Free energy of the spin-½ XY antiferromagnet on the triangular lattice at T = 3

The infinite triangular lattice has a site at each integer (x,y). Bonds join sites that differ by (1,0), (0,1) or (1,−1). Each site has Pauli matrices X, Y, Z, and H is the sum of XᵢXⱼ + YᵢYⱼ over bonds. Bound f = −T ln tr e^(−H/T) per site.

Bounds are rounded outwards (lower ones down, upper ones up). Gaps and their scale Δ come from the printed numbers, and Δ is rounded up.

Cover the lattice with copies of a tile of N sites. The product of their Gibbs states gives Nf ≤ −T ln tr e^(−H_tile/T) + ⟨cut bonds⟩ (Gibbs–Bogoliubov). For a lower bound, put bonds related by H's symmetries in one class, and divide each coupling in the tile by the share of its class that the tiles keep. H is then the mean of that tiling's symmetric images, and as f is concave in H, Nf is at least the scaled tile's free energy.

The tile 1 = (0,−1), 2 = (0,0), repeated by (1,0) and (0,2), has these levels, with Sᶻ = ΣZᵢ/2.
Sᶻ = 0: on ↑↓, ↓↑, [0, 2; 2, 0] gives −2, 2
Sᶻ = ±1: 0
The trace is e^(2/3) + 2 + e^(−2/3) ≈ 4.4612, and the cut bonds average zero, so f ≤ −2.2431. Scaling 1–2 by 6 makes the trace e^(4) + 2 + e^(−4) ≈ 56.616, so f ≥ −6.0545.

The tile 1 = (0,0), 2 = (1,0), 3 = (0,1), repeated by (3,0) and (1,1), has these levels.
Sᶻ = ±1/2: on ↑↑↓, ↑↓↑, ↓↑↑, [0, 2, 2; 2, 0, 2; 2, 2, 0] gives −2 (×2), 4
Sᶻ = ±3/2: 0
The trace is 4e^(2/3) + 2 + 2e^(−4/3) ≈ 10.31813, so f ≤ −2.3339. Scaling 1–2, 1–3, 2–3 by 3 makes the trace 4e^(2) + 2 + 2e^(−4) ≈ 31.593, so f ≥ −3.4530.

The tile 1 = (0,−1), 2 = (1,−1), 3 = (−1,0), 4 = (0,0), repeated by (2,0) and (0,2), has these levels.
Sᶻ = 0: on ↑↑↓↓, ↑↓↑↓, ↑↓↓↑, ↓↑↑↓, ↓↑↓↑, ↓↓↑↑, [0, 0, 2, 2, 2, 0; 0, 0, 2, 2, 0, 2; 2, 2, 0, 0, 2, 2; 2, 2, 0, 0, 2, 2; 2, 0, 2, 2, 0, 0; 0, 2, 2, 2, 0, 0] gives 1 − √33, −2 (×2), 0, 2, 1 + √33
Sᶻ = ±1: on ↑↑↑↓, ↑↑↓↑, ↑↓↑↑, ↓↑↑↑, [0, 2, 2, 2; 2, 0, 0, 2; 2, 0, 0, 2; 2, 2, 2, 0] gives 1 − √17, −2, 0, 1 + √17
Sᶻ = ±2: 0
The trace is e^(1.582) + 2e^(1.041) + 4e^(2/3) + 5 + e^(−2/3) + 2e^(−1.71) + e^(−2.25) ≈ 24.30, so f ≤ −2.3928. Scaling 1–2, 1–3, 1–4, 2–4, 3–4 by 12/5 makes the trace e^(3.79565) + 2e^(2.4985) + 4e^(8/5) + 5 + e^(−8/5) + 2e^(−4.10) + e^(−5.40) ≈ 93.89, so f ≥ −3.4066.

The tile 1 = (−1,0), 2 = (0,0), 3 = (1,0), 4 = (−1,1), 5 = (0,1), repeated by (5,0) and (2,1), has these levels.
Sᶻ = ±1/2: −5.338, −4.582, −3.528, −2, −1.452, 0.523, 1.048, 2.417, 4.290, 8.622
Sᶻ = ±3/2: on ↑↑↑↑↓, ↑↑↑↓↑, ↑↑↓↑↑, ↑↓↑↑↑, ↓↑↑↑↑, [0, 2, 2, 2, 0; 2, 0, 0, 2, 2; 2, 0, 0, 2, 0; 2, 2, 2, 0, 2; 0, 2, 0, 2, 0] gives −1 − √5, −2.946, −0.925, −1 + √5, 5.871
Sᶻ = ±5/2: 0
With them unrounded, the trace is 2e^(1.78) + 2e^(1.53) + 2e^(1.18) + 2e^(1.08) + 2e^(0.98) + … ≈ 56.81, so f ≤ −2.4238. Scaling 1–2, 2–3, 1–4, 2–4, 2–5, 3–5, 4–5 by 15/7 makes the trace 2e^(3.81) + 2e^(3.27) + 2e^(2.52) + 2e^(2.31) + 2e^(2.10) + … ≈ 228.3, so f ≥ −3.2584.

These are the bounds from the most compact tiles found, with times that leave out that search.
N | bonds kept | f ≥ | f ≤ | time
2 | 1 of 6 | −6.0545 | −2.2431 | 0.01 s
3 | 3 of 9 | −3.4530 | −2.3339 | 0.01 s
4 | 5 of 12 | −3.4066 | −2.3928 | 0.01 s
5 | 7 of 15 | −3.2584 | −2.4238 | 0.02 s
6 | 9 of 18 | −3.2084 | −2.4452 | 0.02 s
7 | 12 of 21 | −3.0993 | −2.4881 | 0.03 s
8 | 14 of 24 | −3.0719 | −2.4942 | 0.05 s
9 | 16 of 27 | −3.0537 | −2.4990 | 0.08 s
10 | 19 of 30 | −3.0132 | −2.5241 | 0.2 s
11 | 21 of 33 | −3.0048 | −2.5252 | 0.7 s
12 | 24 of 36 | −2.9730 | −2.5428 | 3 s

Now order the sites by y, then x. Give each a shield, a few earlier sites, and let h be its bonds to earlier sites. By strong subadditivity, f is at least the mean over sites of ⟨h⟩ − T[S(site and shield) − S(shield)]. Each term alone is at least −T ln λmax(R), where R is e^(−h/T) traced over the site.
(0,0) has the earlier neighbours (−1,0), (1,−1), (0,−1), and R has eigenvalues 2.231 (×4), 2.744 (×2), 3.773 (×2). Its shield then grows by (2,−1), (3,−1), (−2,0).
So −3 ln(3.773) gives f ≥ −3.99. The Markov entropy decomposition instead minimizes that mean over density matrices that agree wherever their images under H's symmetries overlap, with shields grown to k sites. Its gap to the best tiling's f ≤ −2.5428 is given relative to Δ = 0.672, the most that the best lower bound lets f lie below −T ln 2.
k | unknown averages | f ≥ | gap/Δ | time
3 | 11 | −2.8754 | 49% | 0.1 s
4 | 57 | −2.7706 | 34% | 0.2 s
5 | 248 | −2.7595 | 32% | 1 s
6 | 823 | −2.7507 | 31% | 12 s

These are some uncertified averages in the density matrices that attain those bounds, with a dash where none of them holds the sites.
average | k = 3 | k = 4 | k = 6
⟨XX⟩ on (0,0), (1,0) | −0.212 | −0.192 | −0.186
⟨XX⟩ on (0,0), (2,−1) | 0.573 | 0.174 | 0.090
⟨XX⟩ on (−1,0), (2,−1) | – | −0.278 | −0.046
⟨XX⟩ on (0,−1), (2,−1) | – | −0.132 | 0.016

For comparison, the high-temperature series −T ln 2 − 3T⁻¹ + 4T⁻² − (1/2)T⁻³ is no bound. It is set beside the bounds on f here.
T | k = 5 ≥ | tiles ≤ | series
12 | −8.543 | −8.469 | −8.540
6 | −4.566 | −4.435 | −4.550
3 | −2.760 | −2.542 | −2.654
3/2 | −2.054 | −1.733 | −1.410
3/4 | −1.858 | −1.441 | 1.406